Cutting a Möbius ladder with 8 rungs into fragments: lower bounds in the Hubbard model

The 16 sites have one orbital each, and the 24 bonds are 1–2–…–16, 1–9, 1–16, 2–10, 3–11, 4–12, 5–13, 6–14, 7–15 and 8–16. The Hamiltonian is H = −t Σ hᵢⱼ + U Σ nᵢ↑nᵢ↓, where hᵢⱼ = Σσ (c†ᵢσ cⱼσ + h.c.) hops along a bond. Here t = 1 and U = 12, so energies are in units of t.

We bound E₀, the lowest energy of this finite lattice model with 18 electrons, using interacting pieces of at most six sites.

Bounds are rounded outwards (lower ones down, upper ones up). Gaps and percentages come from the printed numbers.

From above, the best determinant found, with Sᶻ = 3, gives 17.564 and a matrix-product state of bond dimension 200 gives E₀ ≤ 15.554, with a hopping energy of −11.7. For a lower bound, put xᵢ = nᵢ − 1 and qᵢ = xᵢ²/2. Since Σxᵢ = 2, the on-site terms equal 12Σqᵢ + 12, and any multiple μ(Σxᵢ − 2) can be subtracted. If H is cut into pieces, E₀ is at least the sum of their lowest eigenvalues, each taken over all electron numbers N and spins S (Anderson's bound).

Start with the bonds. Each term is shared equally among those of the 24 pieces that contain it. Here μ = 5.4, which leaves a constant of 22.8. Like pieces share a row.

piece | how many | N, S | energy ≥
−h₁₂ + 4(q₁ + q₂) − 1.8(x₁ + x₂) | 24 | 2, 0 | −0.829

So E₀ ≥ 22.8 − 24×0.829 = 2.904.

The next table tunes the shares, then adds a free-electron piece that spans the whole graph (its minimum is −Σ|one-electron levels|), and then lets overlapping pieces trade terms Sᵢ·Sⱼ, xᵢxⱼ and longer hops that cancel in the sum. Each entry has its own tuned μ.

pieces | how many | sites in each | equal | tuned | free piece | trades | gap/hopping energy | seconds
bonds | 24 | 2 | 3.08 | 3.08 | 5.93 | 5.93 | 82% | 0.2
stars (a site and its neighbours) | 16 | 4 | 10.40 | 11.68 | 11.68 | 11.68 | 33% | 0.3
connected triples | 48 | 3 | 8.01 | 8.50 | 8.57 | 9.39 | 53% | 0.4
squares | 8 | 4 | 10.80 | 10.80 | 10.80 | 10.80 | 41% | 0.3
connected sets of four | 88 | 4 | 9.34 | 12.04 | 12.04 | 12.38 | 27% | 2.3
fused squares (joined in pairs where they share a bond) | 8 | 6 | 13.24 | 13.62 | 13.62 | 13.66 | 16% | 4.8
bonds with all their neighbours | 24 | 6 | 12.86 | 13.66 | 13.66 | 13.79 | 15% | 15

For the bonds with all their neighbours, the three steps remove 30%, 0% and 5% of the equal shares' gap.

Here is a whole certificate on the bonds with all their neighbours, with the shares from the column “tuned” rounded. Here μ = 4.15, which leaves a constant of 20.3. Copies are images under the symmetries of H. A piece's slack is its mean in the symmetry-averaged trial state less its bound.

piece | copies | N, S | energy ≥ | slack
−0.08(h₁₂ + h₃₄) − 0.15h₂₃ − 0.05(h₂,₁₀ + h₃,₁₁) − 0.03h₁₀,₁₁ + 0.38(q₁ + q₄) + 1.25(q₂ + q₃) + 0.23(q₁₀ + q₁₁) − 0.14(x₁ + x₄) − 0.43(x₂ + x₃) − 0.08(x₁₀ + x₁₁) | 16 | 7, 1/2 | −0.133 | 0.042
−0.33(h₁₂ + h₂₃ + h₉,₁₀ + h₁₀,₁₁) − 0.19(h₁₉ + h₃,₁₁) − 0.42h₂,₁₀ + 2.04(q₁ + q₃ + q₉ + q₁₁) + 4.2(q₂ + q₁₀) − 0.7(x₁ + x₃ + x₉ + x₁₁) − 1.45(x₂ + x₁₀) | 8 | 6, 0 | −0.571 | 0.159

So E₀ ≥ 20.3 − 16×0.133 − 8×0.571 = 13.604. The slacks of all copies add up to 1.944, which is this certificate's gap up to rounding, and 65% of that lies in the piece on {1, 2, 3, 9, 10, 11} and its images. The best entry in the table of all the cuts gives 13.79 ≤ E₀ ≤ 15.554.